Two-electron density-matrix bounds for 1,2,4-trioxolane (C₂H₄O₃), (10e, 10o)

The model geometry is C2, with these bond lengths in Å: C1–O1, C2–O1 1.41; C1–O3, C2–O2 1.40; O2–O3 1.42; C1–H1, C2–H4 1.09; C1–H2, C2–H3 1.10. Angles: C2–O1–C1 105°, O3–C1–O1 106°, H1–C1–O1 111°, H2–C1–O1 109°. Dihedrals: H1–C1–O1–C2 −130°, H2–C1–O1–C2 107°, C2–O1–C1–O3 about −14°. H is the Coulomb Hamiltonian of 10 electrons in the 10 natural orbitals of a ¹A CASSCF/cc-pVDZ solution, with 15 inner orbitals (8 a, 7 b) kept full. This finite model is defined by its integrals in double precision, and its lower bounds say nothing about the continuum.

Orbitals (C2 labels; main atomic weights):
1 (a): σ(C1–H2, C2–H3); H2/H3 1s 36%, C 2p 35%
2 (b): σ(C1–H2, C2–H3); H2/H3 1s 40%, C 2p 34%
3 (a): σ(C2–O2, C1–O3); O2/O3 2p 56%, C 2p 31%
4 (b): σ(C2–O2, C1–O3); O2/O3 2p 53%, C 2p 34%
5 (a): σ(O2–O3); O2/O3 2p 95%
6 (b): σ*(O2–O3); O2/O3 2p 85%, O2/O3 2s 11%
7 (b): σ*(C2–O2, C1–O3); C 2p 33%, O2/O3 2p 28%, C 2s 24%
8 (a): σ*(C2–O2, C1–O3); C 2p 32%, C 2s 21%, O2/O3 2p 20%
9 (a): σ*(C1–H2, C2–H3); H2/H3 1s 46%, C 2p 38%
10 (b): σ*(C1–H2, C2–H3); H2/H3 1s 47%, C 2p 37%

The determinant Φ with occupations |2222200000⟩ lies at −302.5420 hartree. E is H's lowest singlet eigenvalue, in millihartree (mEh) from there, and −E will be called the correlation energy. How closely does each positivity condition bound E, and what does it forbid?

Energy bounds are rounded outwards (lower ones down, upper ones up). The gaps and percentages that follow come from the printed numbers, and are rounded down where marked ≥.

⟨H⟩ is linear in the one- and two-electron density matrices (the moments), so its minimum under conditions that every state obeys is a lower bound, here certified in interval arithmetic. The minimizing moments are called the optimum. With annihilators a, occupations n = a†a and their total N, ⟨B†B⟩ ≥ 0 for any linear combination B of monomials aa (D), a†a† (Q) or a†a (G). For aaa (T1) or a†aa (T2), the three-electron terms cancel in ⟨B†B + BB†⟩ ≥ 0. The moments are spin-invariant, and obey the sum rules ⟨X(N − 10)⟩ = ⟨XS_z⟩ = 0 for X = 1 or a†a. So the 10 electrons form 15 singlet and 30 triplet pairs, as do the 10 holes. The 1,355 distinct moments fill blocks of these sizes.
operators | A | B
D, Q, spin 0 | 30 | 25
D, Q, spin 1 | 20 | 25
G, spin 0 | 50 | 50
G, spin 1 | 50 | 50
T1, spin 1/2 | 165 | 165
T1, spin 3/2 | 60 | 60
T2, spin 1/2 | 500 | 500
T2, spin 3/2 | 225 | 225

H couples Φ by V = 237 mEh to a function with occupations |2222020000⟩ that lies Δ = 1337 above it, so those two alone reach about Δ/2 − √(V² + Δ²/4) = −41. Full CI (9,752 ¹A functions) gives a state Ψ with the leading weights |2222200000⟩ 0.930, |2222020000⟩ 0.023, |2211201100⟩ 0.0057, |1122200011⟩ 0.0039, |2212111000⟩ 0.0037, |2221110100⟩ 0.0032 and occupations 1.982, 1.981, 1.976, 1.974, 1.942, 0.058, 0.026, 0.024, 0.019, 0.018. Ψ proves E ≤ −138.893 and is numerically exact, so a lower bound's gap to that is its own slack. Among cheaper upper bounds, CISD (182 functions) gives −131.9, CISDT (1,030 functions) gives −132.2 and CISDTQ (3,328 functions) gives −138.745.

In the ladder, Pauli caps each spin orbital at one electron. An eigenvalue is the least value of a condition's mean square over B with coefficients of norm 1, and the last column has those below −10⁻⁵ of the next two conditions, at each optimum.
conditions | E ≥ | gap | gap over −E | seconds | eigenvalues
D | −6658 | 6519.107 | 4694% | 1.0 | Q −3.9, G −19
D+Pauli | −5609 | 5470.107 | 3938% | 1 | Q −1.0, G −6.8
DQ | −2005 | 1866.107 | 1344% | 0.8 | G −4.0, T1 −0.50
DG | −150.40 | 11.507 | 8.3% | 1.5 | Q −0.029, T1 −0.027
DQG | −147.28 | 8.387 | 6.0% | 1.5 | T1 −0.0051, T2 −0.011
DQG+T1 | −141.46 | 2.567 | 1.8% | 3.4 | T2 −0.0044
DQG+T2 | −139.258 | 0.365 | 0.26% | 32 | –
DQG+T1+T2 | −139.258 | 0.365 | 0.26% | 37 | –

D alone lets orbital 1 [σ(C1–H2, C2–H3)] hold 2.64 electrons, and Pauli closes 16% of the D gap.

The D+Pauli optimum violates Q, for example on orbitals 2 [σ(C1–H2, C2–H3)] and 4 [σ(C2–O2, C1–O3)]. For B = a†₂↑a†₄↑, B†B = (1−n₂↑)(1−n₄↑) = 1 − n₂↑ − n₄↑ + n₂↑n₄↑ has the rounded mean 0.000 in Ψ, but −0.919 in that optimum. In all, Q closes 66% of the D+Pauli gap. Imposing this inequality alone gains next to nothing. All of Q on these 2 orbitals gives E ≥ −5513, or 2.7% of the gain from Q.

The DQ optimum violates G, for example on orbitals 2 [σ(C1–H2, C2–H3)], 4 [σ(C2–O2, C1–O3)] and 5 [σ(O2–O3)]. Take B₁ = a†₂↑a₅↑ and B₂ = a†₄↑a₅↑.
rounded mean of | Ψ | DQ
B₁†B₁ = (1−n₂↑)n₅↑ = n₅↑ − n₂↑n₅↑ | 0.009 | −0.241
B₂†B₂ = (1−n₄↑)n₅↑ = n₅↑ − n₄↑n₅↑ | 0.012 | −0.313
B₁†B₂ = −n₅↑a†₄↑a₂↑ | 0.000 | −0.776
The last column's −0.313 for B₂ is already impossible, and the cross term makes it worse. For B = B₁ + B₂, ⟨B†B⟩ = −0.241 − 0.313 − 2×0.776 = −2.106, against 0.021 in Ψ. In all, G closes 99.6% of the DQ gap. Imposing this 2×2 block alone gives E ≥ −2000, or 0.3% of the gain from G. All of G on these 3 orbitals gives E ≥ −1997, or 0.4% of that gain.

The DG optimum violates Q, for example on orbitals 4 [σ(C2–O2, C1–O3)], 5 [σ(O2–O3)] and 6 [σ*(O2–O3)]. Take B₁ = a†₆↑a†₆↓, B₂ = a†₅↑a†₅↓ and B₃ = a†₄↑a†₄↓.
rounded mean of | Ψ | DG
B₁†B₁ = (1−n₆↑)(1−n₆↓) = 1 − n₆↑ − n₆↓ + n₆↑n₆↓ | 0.967 | 0.965
B₂†B₂ = (1−n₅↑)(1−n₅↓) = 1 − n₅↑ − n₅↓ + n₅↑n₅↓ | 0.024 | 0.025
B₃†B₃ = (1−n₄↑)(1−n₄↓) = 1 − n₄↑ − n₄↓ + n₄↑n₄↓ | 0.005 | 0.006
B₁†B₂ = a₆↓a₆↑a†₅↑a†₅↓ = a†₅↑a†₅↓a₆↓a₆↑ | −0.152 | −0.158
B₁†B₃ = a₆↓a₆↑a†₄↑a†₄↓ = a†₄↑a†₄↓a₆↓a₆↑ | −0.011 | −0.038
B₂†B₃ = a₅↓a₅↑a†₄↑a†₄↓ = a†₄↑a†₄↓a₅↓a₅↑ | 0.002 | −0.006
For B = B₁ + 4B₂ + 3B₃, the last column gives ⟨B†B⟩ = 0.965 + 16×0.025 + 9×0.006 − 8×0.158 − 6×0.038 − 24×0.006 = −0.217, against 0.162 in Ψ. In all, Q closes 27% of the DG gap. Imposing this 3×3 block alone gives E ≥ −150.22, or 5.8% of the gain from Q. All of Q on these 3 orbitals gives E ≥ −150.20, or 6.4% of that gain.

The DQG optimum violates T1, for example on orbitals 4 [σ(C2–O2, C1–O3)], 5 [σ(O2–O3)], 6 [σ*(O2–O3)] and 8 [σ*(C2–O2, C1–O3)]. Take B₁ = a₈↑a₅↓a₅↑ and B₂ = a₆↑a₅↑a₄↓ (braces are anticommutators).
rounded mean of | Ψ | DQG
{B₁†, B₁} = n₅↑n₅↓n₈↑ + (1−n₅↑)(1−n₅↓)(1−n₈↑) = 1 − n₅↑ − n₅↓ − n₈↑ + n₅↑n₅↓ + n₅↑n₈↑ + n₅↓n₈↑ | 0.0336 | 0.0322
{B₂†, B₂} = n₄↓n₅↑n₆↑ + (1−n₄↓)(1−n₅↑)(1−n₆↑) | 0.0009 | −0.0003
{B₁†, B₂} = −[n₅↑ + (1−n₅↑)]a†₅↓a†₈↑a₆↑a₄↓ = −a†₅↓a†₈↑a₆↑a₄↓ | 0.0029 | 0.0055
The last column's −0.0003 for B₂ is already impossible, and the cross term makes it worse. For B = B₁ − 4B₂, ⟨B†B + BB†⟩ = 0.0322 − 16×0.0003 − 8×0.0055 = −0.0166, against 0.0248 in Ψ. In all, T1 closes 69% of the DQG gap. Imposing this 2×2 block alone gives E ≥ −147.23, or 0.9% of the gain from T1. All of T1 on these 4 orbitals gives E ≥ −147.10, or 3.1% of that gain.

The DQG optimum violates T2, for example on orbitals 3 [σ(C2–O2, C1–O3)], 5 [σ(O2–O3)], 6 [σ*(O2–O3)] and 7 [σ*(C2–O2, C1–O3)]. Take B₁ = a†₆↓a₆↑a₃↓ and B₂ = a†₇↑a₆↑a₅↑.
rounded mean of | Ψ | DQG
{B₁†, B₁} = n₃↓n₆↑(1−n₆↓) + (1−n₃↓)(1−n₆↑)n₆↓ = n₆↓ + n₃↓n₆↑ − n₃↓n₆↓ − n₆↑n₆↓ | 0.0037 | 0.0019
{B₂†, B₂} = n₅↑n₆↑(1−n₇↑) + (1−n₅↑)(1−n₆↑)n₇↑ | 0.0013 | −0.0002
{B₁†, B₂} = −[n₆↑ + (1−n₆↑)]a†₃↓a†₇↑a₆↓a₅↑ = −a†₃↓a†₇↑a₆↓a₅↑ | −0.0004 | −0.0025
The last column's −0.0002 for B₂ is already impossible, and the cross term makes it worse. For B = B₁ + B₂, ⟨B†B + BB†⟩ = 0.0019 − 0.0002 − 2×0.0025 = −0.0033, against 0.0042 in Ψ. In all, T2 closes 96% of the DQG gap. Imposing this 2×2 block alone gives E ≥ −147.20, or 1.0% of the gain from T2. All of T2 on these 4 orbitals gives E ≥ −146.63, or 8.1% of that gain.

The DQG+T1 optimum violates T2, for example on orbitals 3, 4 [σ(C2–O2, C1–O3)], 5 [σ(O2–O3)], 6 [σ*(O2–O3)] and 7, 8 [σ*(C2–O2, C1–O3)]. Take B₁ = a†₆↓a₇↑a₅↑, B₂ = a†₈↓a₆↑a₄↑, B₃ = a†₇↓a₆↑a₃↑ and B₄ = a†₆↓a₆↑a₅↑, with {B₁†, B₂} = {B₁†, B₃} = 0.
rounded mean of | Ψ | DQG+T1
{B₁†, B₁} = n₅↑(1−n₆↓)n₇↑ + (1−n₅↑)n₆↓(1−n₇↑) = n₆↓ − n₅↑n₆↓ + n₅↑n₇↑ − n₆↓n₇↑ | 0.03406 | 0.03392
{B₂†, B₂} = n₄↑n₆↑(1−n₈↓) + (1−n₄↑)(1−n₆↑)n₈↓ | 0.03012 | 0.03054
{B₃†, B₃} = n₃↑n₆↑(1−n₇↓) + (1−n₃↑)(1−n₆↑)n₇↓ | 0.02948 | 0.02993
{B₄†, B₄} = n₅↑n₆↑(1−n₆↓) + (1−n₅↑)(1−n₆↑)n₆↓ | 0.00090 | 0.00098
{B₁†, B₄} = [n₅↑(1−n₆↓) − (1−n₅↑)n₆↓]a†₇↑a₆↑ = (n₅↑ − n₆↓)a†₇↑a₆↑ | −0.00228 | −0.00232
{B₂†, B₃} = −[n₆↑ + (1−n₆↑)]a†₄↑a†₇↓a₈↓a₃↑ = −a†₄↑a†₇↓a₈↓a₃↑ | 0.00385 | 0.00281
{B₂†, B₄} = −[n₆↑ + (1−n₆↑)]a†₄↑a†₆↓a₈↓a₅↑ = −a†₄↑a†₆↓a₈↓a₅↑ | 0.00294 | 0.00382
{B₃†, B₄} = −[n₆↑ + (1−n₆↑)]a†₃↑a†₆↓a₇↓a₅↑ = −a†₃↑a†₆↓a₇↓a₅↑ | 0.00288 | 0.00376
For B = B₁ − 2B₂ − 2B₃ + 16B₄, the last column gives ⟨B†B + BB†⟩ = 0.03392 + 4×0.03054 + 4×0.02993 + 256×0.00098 − 32×0.00232 + 8×0.00281 − 64×0.00382 − 64×0.00376 = −0.01020, against 0.08822 in Ψ. In all, T2 closes 86% of the DQG+T1 gap. Imposing this 4×4 block alone gains next to nothing. All of T2 on these 6 orbitals gives E ≥ −141.41, or 2.3% of the gain from T2.

The optima's moments, here and above, are uncertified. In this selection, n with no arrow counts both spins, and S is an orbital's spin.
rounded mean of | Ψ | DQG+T1+T2 | DQG+T1 | DQG | DQ
n₁ | 1.982 | 1.982 | 1.981 | 1.980 | 1.000
n₂ | 1.981 | 1.981 | 1.980 | 1.979 | 1.000
n₃ | 1.976 | 1.976 | 1.975 | 1.974 | 1.000
n₄ | 1.974 | 1.974 | 1.973 | 1.972 | 1.000
n₅ | 1.942 | 1.942 | 1.941 | 1.939 | 1.000
n₆ | 0.058 | 0.058 | 0.060 | 0.061 | 1.000
n₇ | 0.026 | 0.026 | 0.027 | 0.028 | 1.000
n₈ | 0.024 | 0.024 | 0.025 | 0.026 | 1.000
n₉ | 0.019 | 0.019 | 0.019 | 0.021 | 1.000
n₁₀ | 0.018 | 0.019 | 0.019 | 0.021 | 1.000
a†₆↑a†₆↓a₅↓a₅↑ | −0.152 | −0.152 | −0.155 | −0.157 | −0.012
a†₇↑a†₇↓a₄↓a₄↑ | −0.046 | −0.046 | −0.049 | −0.049 | 0.209
a†₈↑a†₈↓a₃↓a₃↑ | −0.037 | −0.037 | −0.040 | −0.040 | 0.174
S₇·S₈ | −0.006 | −0.006 | −0.005 | −0.006 | 0.308
S₃·S₄ | −0.006 | −0.006 | −0.005 | −0.004 | 0.128

So −139.258 ≤ E ≤ −138.893. CISD provably holds at least 131.9/147.28 ≥ 89.5% of the correlation energy by DQG, and 131.9/139.258 ≥ 94.7% by DQG+T1+T2.